A two-dimensional donor with Rashba and Dresselhaus couplings, in an in-plane Zeeman field

In effective atomic units, H = ½p² + 1.5σ_xp_y − ½σ_yp_x − ½σ_x − 1/r, with Pauli matrices σ. The Rashba and Dresselhaus constants are 1 and 0.5, with x along [110]. Enclose E, the lowest level with even parity under x → −x combined with σ_x, in the 2D continuum.

Bounds are rounded outwards (lower ones down, upper ones up). Gaps and percentages come from the printed numbers.

Without the attraction, H₀ has the lowest band ½p² − √((1.5p_y − 0.5)² + (½p_x)²). At its minimum the spin lies along the field, and the energy is E₀ = −1.5²/2 − 0.5 = −1.625. Below, a label (m, spin) stands for its normalized projection on the mirror sector, so that m = 0 with ↑ has the spinor (|↑⟩ + |↓⟩)/√2.

Absorbing the coupling into a matrix gauge field costs at most (0.25 + 2.25)/2, so the diamagnetic inequality gives E ≥ −2 − 1.25 − 0.5 = −3.75. Giving 0.285p² to the attraction puts its lowest level in this sector, n = 1/2, at −2/0.57. Then the band of H₀ − 0.285p² starts at −1.5²/0.86 − 0.5 = −134/43. Together, E ≥ −6.626. From above, the trial function e^(−λr) with n, m, spin = 1/2, 0, ↑ has ⟨H⟩ = 0.5λ² − 2λ − 0.5, and λ = 2 gives E ≤ −2.5.

To prove E ≥ ε, show that H − ε has no negative eigenvalue. For a share t of the kinetic energy, write H − ε = [t(p² + λ²)/2 − 1/r] + W. The bracket is diagonal in the Sturmians, which are Coulomb functions with the common exponent λ and ⟨1/r⟩ = 1. Its entries are tλn − 1, with n = radial nodes + |m| + ½, so only the first few are negative. If W ≥ 0, then W ≥ WP(PWP)⁻¹PW for any projector P (Aronszajn), and with P on a few Sturmians that leaves a finite matrix. For one function φ, with w = ⟨s, Wφ⟩ on each Sturmian s, the determinant changes sign, so that one negative eigenvalue is lifted, if ⟨φ, Wφ⟩ + Σw²/(tλn − 1) < 0. Sturmians left out of a table have w = 0.

Take t = 0.41, λ = 3 and ε = −4.29. Then the band of H₀ − 0.205p² starts at −1.5²/1.18 − 0.5 = −142/59. That is at least ε + tλ²/2 = −2.445, so W ≥ 0. For the single Sturmian φ with n, m, spin = 1/2, 0, ↑,
  Wφ = [0.885/r − 0.21 + 1.5σ_xp_y − ½σ_yp_x − ½σ_x]φ.
The table has each operator's element between s and φ at λ = 1. By scaling, w is their sum with the weights −0.21/3 = −0.07, 1.5, −0.5 and −0.5/3 ≈ −0.16667, plus 0.885 for s = φ.
s (n, m, spin) | overlap | σ_xp_y | σ_yp_x | σ_x | w | tλn − 1 | w²/(tλn − 1)
1/2, 0, ↑ | 1/2 | 0 | 0 | 1/2 | 0.76667 | −0.385 | −1.5267
3/2, 0, ↑ | −1/2 | 0 | 0 | −1/2 | 0.11834 | 0.845 | 0.016573
3/2, 1, ↑ | 0 | √2/4 | √2/4 | 0 | 0.35355 | 0.845 | 0.14793
3/2, 1, ↓ | 0 | √2/4 | −√2/4 | 0 | 0.70711 | 0.845 | 0.59172
The last column and ⟨φ, Wφ⟩ = 0.76667 add up to −0.0038 < 0. That lifts the bracket's only negative entry, so E ≥ −4.29.

A mixture φ = Σ c·s does better, at t = 0.42, λ = 2.5 and ε = −3.79. Then the band of H₀ − 0.21p² starts at −1.5²/1.16 − 0.5 = −283/116. That covers ε + tλ²/2 = −2.4775. With ⟨X⟩ for ⟨s, Xφ⟩ at λ = 2.5,
  w = ⟨s, Wφ⟩ = 1.45·n·c + 0.665⟨1⟩ + 1.5⟨σ_xp_y⟩ − 0.5⟨σ_yp_x⟩ − 0.5⟨σ_x⟩.
s (n, m, spin) | c | ⟨1⟩ | ⟨σ_xp_y⟩ | ⟨σ_yp_x⟩ | ⟨σ_x⟩ | w | tλn − 1 | w²/(tλn − 1)
1/2, 0, ↑ | 10 | 2.0000 | −1.0607 | 0.35355 | 2.0000 | 5.8122 | −0.475 | −71.119
3/2, 0, ↑ | 0 | −2.0000 | 0 | 0 | −2.0000 | −0.33000 | 0.575 | 0.189
3/2, 1, ↑ | −1 | −0.60000 | 3.5355 | 3.5355 | −1.2000 | 1.5615 | 0.575 | 4.2405
3/2, 1, ↓ | −2 | −1.2000 | 3.5355 | −3.5355 | −0.60000 | 2.2230 | 0.575 | 8.5943
5/2, 0, ↑ | 0 | 0 | 1.0607 | −0.35355 | 0 | 1.7678 | 1.625 | 1.9231
5/2, 1, ↑ | 0 | 0.34641 | 0 | 0 | 0.69282 | −0.11605 | 1.625 | 0.00829
5/2, 1, ↓ | 0 | 0.69282 | 0 | 0 | 0.34641 | 0.28752 | 1.625 | 0.0509
5/2, 2, ↑ | 0 | 0 | −1.7321 | −1.7321 | 0 | −1.7321 | 1.625 | 1.8463
5/2, 2, ↓ | 0 | 0 | −0.86603 | 0.86603 | 0 | −1.7321 | 1.625 | 1.8463
Here Σ cw = 52.11 and the last column sums to −52.42. Their total is negative, so E ≥ −3.79.

Now P takes all Sturmians with n ≤ N. The upper bound is Rayleigh–Ritz's in the same shells, with its own λ, and both are checked in interval arithmetic.
N | functions | λ | t | lower | upper | gap/binding | seconds, given λ
1/2 | 1 | 2.7 | 0.46 | −4.27 | −2.5 | 0.86 | 0.009
3/2 | 4 | 2.6 | 0.4 | −3.779 | −3.51 | 0.13 | 0.009
5/2 | 9 | 2.6 | 0.39 | −3.695 | −3.655 | 0.019 | 0.01
9/2 | 25 | 2.6 | 0.39 | −3.68108 | −3.68041 | 3.3e-4 | 0.01
13/2 | 49 | 2.6 | 0.39 | −3.6808710 | −3.6808608 | 5.0e-6 | 0.01
19/2 | 100 | 2.6 | 0.39 | −3.680867910 | −3.680867893 | 8.3e-9 | 0.02
The binding energy obeys 2.055867893 ≤ E₀ − E ≤ 2.055867910, and relative gaps use its lower end. The earlier lower bounds fall short of the best upper one by 3.4% (diamagnetic inequality), 143% (shared kinetic energy), 30% (one-function projection) and 5.3% (mixture).

Perturbation theory from −2 adds −0.5 at first order, and −1.25 (|m| = 1) at second order. Its total, −3.7500, is below the best lower bound by 3.4% of the binding energy.

Keeping only the lowest angular momenta, at N = 9/2 and the same λ, with t searched afresh:
max abs(m) | its weight in ψ at N = 19/2 (uncertified) | lower | upper
0 | 0.7281 | −4.23 | −2.4
1 | 0.2403 | −3.755 | −3.56
2 | 0.0277 | −3.6902 | −3.665
3 | 0.0034 | −3.68183 | −3.6790

The best Ritz function's moments (uncertified), with the first trial's in brackets, are ⟨1/r⟩ ≈ 4.06 (4.00), ⟨r⟩ ≈ 0.489 (0.500), ⟨σ_xp_y⟩ ≈ −1.47 (0), ⟨σ_yp_x⟩ ≈ 0.228 (0) and ⟨σ_x⟩ ≈ 0.982 (1.00).

Varying a factor on the coupling:
factor | E₀ | binding at least | at most
0.3 | −0.60125 | 2.0078 | 2.0079
0.7 | −1.05125 | 2.0343 | 2.0344
1 | −1.625 | 2.0558 | 2.0559
1.4 | −2.705 | 2.0786 | 2.0787

The sector's lowest level of H + gσ_x is concave in g, and its slope is the mean ⟨σ_x⟩. So the chords between lower bounds at ±g and E ≤ −3.680867893 enclose that mean.
g | lower at g | lower at −g | mean ≥ | ≤
0.1 | −3.582721658 | −3.779155173 | 0.9814 | 0.9829
0.01 | −3.671046617 | −3.690690610 | 0.98212 | 0.98228
0.002 | −3.678903538 | −3.682832338 | 0.982177 | 0.982223